Weighted Anderson clusters for the spin-5/2 Heisenberg J₁–J₂ chain

Each site n ∈ ℤ has a spin Sₙ of length 5/2 (ħ = 1), and

H = Σₙ [Sₙ·Sₙ₊₁ + Sₙ·Sₙ₊₂].

Bound the ground-state energy per site, e, by sharing each coupling among its copies in a finite cluster, equally and then optimally.

Gaps come from the printed, rounded bounds.

If the translates of K add up to H, then e is at least K's lowest level. All bounds are verified and rounded outwards. On S₁S₂S₃, equal shares give

K = (1/2) (S₁·S₂ + S₂·S₃) + S₁·S₃.

For total spin 3/2, with S₁ + S₂ of length 1, 2, 3 or 4, the matrix is [[−13/2, −√210/10, 0, 0], [−√210/10, −7, −3√210/35, 0], [0, −3√210/35, −31/4, −5√21/28], [0, 0, −5√21/28, −35/4]]. The lowest sectors of K begin at −9.25 for total spin ½ (2 multiplets), −9.5 for 3/2 (4), −8.75 for 5/2 (6) and −6.5 for 7/2 (5). So e ≥ −9.5.

On S₁…S₄, equal shares give

K = (1/3) (S₁·S₂ + S₂·S₃ + S₃·S₄) + (1/2) (S₁·S₃ + S₂·S₄).

The lowest sectors of K begin at −10.5041 for total spin 0 (6 multiplets), −10.084 for 1 (15), −9.243 for 2 (21) and −7.984 for 3 (24). So e ≥ −10.505.

The lowest multiplet has ⟨S₁·S₂⟩ = −6.87, ⟨S₂·S₃⟩ = 6.06 and ⟨S₃·S₄⟩ = −6.87. To first order, moving part of a positive coupling to a copy with a higher mean raises the level. Optimizing and rounding gives

K = 0.25 S₁·S₂ + 0.5 S₂·S₃ + 0.25 S₃·S₄ + 0.5 S₁·S₃ + 0.5 S₂·S₄.

The lowest sectors of K begin at −8.750 for total spin 0, −9.107 for 1, −8.904 for 2 and −8.132 for 3. So e ≥ −9.107. This cluster's −9.106 in the table below uses the shares before rounding.

Matrix-product states of bond dimension χ give e ≤ −6.800 (χ = 2), −7.200 (χ = 4), −7.593 (χ = 8), −7.827 (χ = 16), −7.924 (χ = 32) and −7.943 (χ = 48). The table has each cluster's lower bound with equal shares, that level's total spin, and the bound with optimized shares. A gap is the distance to −7.943 as a fraction of |e| ≈ 7.943.

cluster | states | equal shares | total spin | gap | optimized | gap | time
S₁S₂S₃ | 216 | −9.5 | 3/2 | 20% | −9.5 | 20% | 0.02 s
S₁…S₄ | 1296 | −10.505 | 0 | 32% | −9.106 | 15% | 0.05 s
S₁…S₅ | 7776 | −8.988 | 3/2 | 13% | −8.390 | 5.6% | 0.4 s

So −8.390 ≤ e ≤ −7.943. The lower bound comes from the row S₁…S₅, by a separate certificate that is not printed. On S₁…S₄ optimizing gains 1.399. With the rest kept equal, reweighting Sₙ·Sₙ₊₁ alone recovers over 99.9% of the unrounded gain; Sₙ·Sₙ₊₂ alone, under 0.1%.

On S₁…S₅, the rounded shares below, listed from left to right, prove e ≥ −8.393. This cluster's −8.390 in the table above uses the shares before rounding. At the optimum, some state of the lowest level gives all copies of a term one mean. The means are uncertified.

term | copies' means at equal shares | new shares | common mean at the optimum | trial state
Sₙ·Sₙ₊₁ | −4.47, −0.13, −0.13, −4.47 | 0.2, 0.3, 0.3, 0.2 | −1.846 | −1.791
Sₙ·Sₙ₊₂ | −6.11, −7.83, −6.11 | 0.44, 0.12, 0.44 | −6.543 | −6.152

Periodic rings have the uncertified energies per site −4.3000 for 5 sites (above [−8.390, −7.943]) and −7.5000 for 6 (above).

With coupling J on Sₙ·Sₙ₊₂, the cluster S₁…S₄ has these rounded best shares. The upper bounds use χ ≤ 16.

J | equal-share bound | shares of Sₙ·Sₙ₊₁ | Sₙ·Sₙ₊₂ | e ≥ | e ≤
0.25 | −6.167 | 0.25, 0.5, 0.25 | 0.125, 0.125 | −5.9375 | −5.884
0.5 | −6.711 | 0.25, 0.5, 0.25 | 0.25, 0.25 | −5.875 | −5.474
1.5 | −14.555 | 0.25, 0.5, 0.25 | 0.75, 0.75 | −13.125 | −10.926
2 | −18.702 | 0.25, 0.5, 0.25 | 1, 1 | −17.5 | −14.438